Two bosons and an impurity in a one-dimensional trap

Two identical bosons A of mass 1 and an atom B of mass 3 move on a continuous line, each in a harmonic trap with ħ = ω = 1. Pairs repel by gδ(x − x′), with g(AA) = 3 and g(AB) = 1. E is the third level of even parity of the internal motion, without the centre of mass's ½.

Bounds are rounded outwards (lower ones down, upper ones up). Gaps come from the printed numbers.

In mass-scaled coordinates this is a plane oscillator, where a pair of reduced mass μ makes a δ line of strength γ = g√μ: 3√(1/2) = 2.1213 for AA and 1√(3/4) = 0.86603 for AB. Each ordering fills a wedge of angle φ, with cos²φ = (1/2) × (3/4)/1² = 3/8 (52.24°) for AAB and cos²φ = (3/4) × (3/4)/3² = 1/16 (75.52°) for ABA. Free levels are 1, 3, 3, 5, 5, 5, 7, 7, …, and hard cores on all three pairs give 3 + 180°/75.52° in ABA, so 3 ≤ E ≤ 5.384.

In the free states with (2, 0) and (0, 2) quanta along and across AA, √π V = 2.1213 × [[1, 0], [0, 1/2]] + 2 × 0.86603 × [[43/128, 45/128], [45/128, 59/128]] ≈ [[2.703, 0.609], [0.609, 1.859]], with eigenvalues 1.540 and 3.022, so first order estimates 3 + 3.022/√π = 4.705.

Weinstein weakens each line by letting it act on only n Hermite modes. With G their free resolvent, each negative eigenvalue of 1/γ + G(ε) is a level lifted above ε. Take ε = 3.72 and the mode exp(−x²/2), which leaves 3.22 for the motion across. On one line G = Γ(−1.36)/2Γ(−0.86) = −0.18437. Between lines √π G = Σⱼ C(2j, j) 4⁻ʲ cos²ʲφ/(2j + 1 − ε):
AA and AB: −1/2.72 − (3/16)/0.72 + (27/512)/1.28 + (135/8192)/3.28 + 0.00541/5.28 + …, so the whole series gives G = −0.32750
AB and the other AB: −1/2.72 − (1/32)/0.72 + (3/2048)/1.28 + 7.63×10⁻⁵/3.28 + 4.17×10⁻⁶/5.28 + …, so G = −0.23125.
On AA and the normalized sum of the AB modes (whose coupling to AA gains √2), 1/γ + G = [[0.47140 − 0.18437, −0.46315], [−0.46315, 1.15470 − 0.18437 − 0.23125]], with eigenvalues −0.0023 and 1.03. Of three free levels under 3.72, two can stay, so E ≥ 3.72. At 3.77, [[0.324, −0.443], [−0.443, 0.782]] lifts zero of three, too few.

Rayleigh–Ritz with polynomials in each wedge's polar coordinates gives upper bounds. Gaps are relative to the shift from 3, about 1.07.
n | trial functions | lower | upper | gap | time
1 | hard cores | 3.72 | 5.39 | 156% | 70 ms
2 | 15 | 3.93 | 4.19 | 24% | 80 ms
4 | 45 | 4.054 | 4.067 | 1.2% | 90 ms
8 | 91 | 4.0636 | 4.0662 | 0.24% | 0.13 s
16 | 191 | 4.06542 | 4.06611 | 0.064% | 0.26 s
32 | 305 | 4.06589 | 4.06611 | 0.021% | 0.59 s
So 4.06589 ≤ E ≤ 4.06611. Eight modes give 3.577 without AA (whose trial ⟨V⟩ is 0.228) and 3.599 without AB (whose trial ⟨V⟩ is 0.414).

The same methods enclose the other low levels of this symmetry.
level | free | bounds (lower at n = 8) | all cores hard
lowest | 1 | [2.1996, 2.2007] | 1 + 180°/75.52° ≈ 3.383 in ABA
second | 3 | [3.544350, 3.544437] | 1 + 180°/52.24° ≈ 4.446 in AAB
fourth | 5 | [5.48106, 5.48128] | 3 + 180°/52.24° ≈ 6.446 in AAB
fifth | 5 | [5.898753, 5.898760] | 5 + 180°/75.52° ≈ 7.383 in ABA
sixth | 5 | [5.9687, 5.9729] | 1 + 360°/52.24° ≈ 7.891 in AAB

Scaling all couplings:
g(AA), g(AB) | lower at n = 16 | upper
0.3, 0.1 | 3.1614511 | 3.1614547
1.5, 0.5 | 3.66095 | 3.66118
6, 2 | 4.5121 | 4.5133
30, 10 | 5.17873 | 5.17913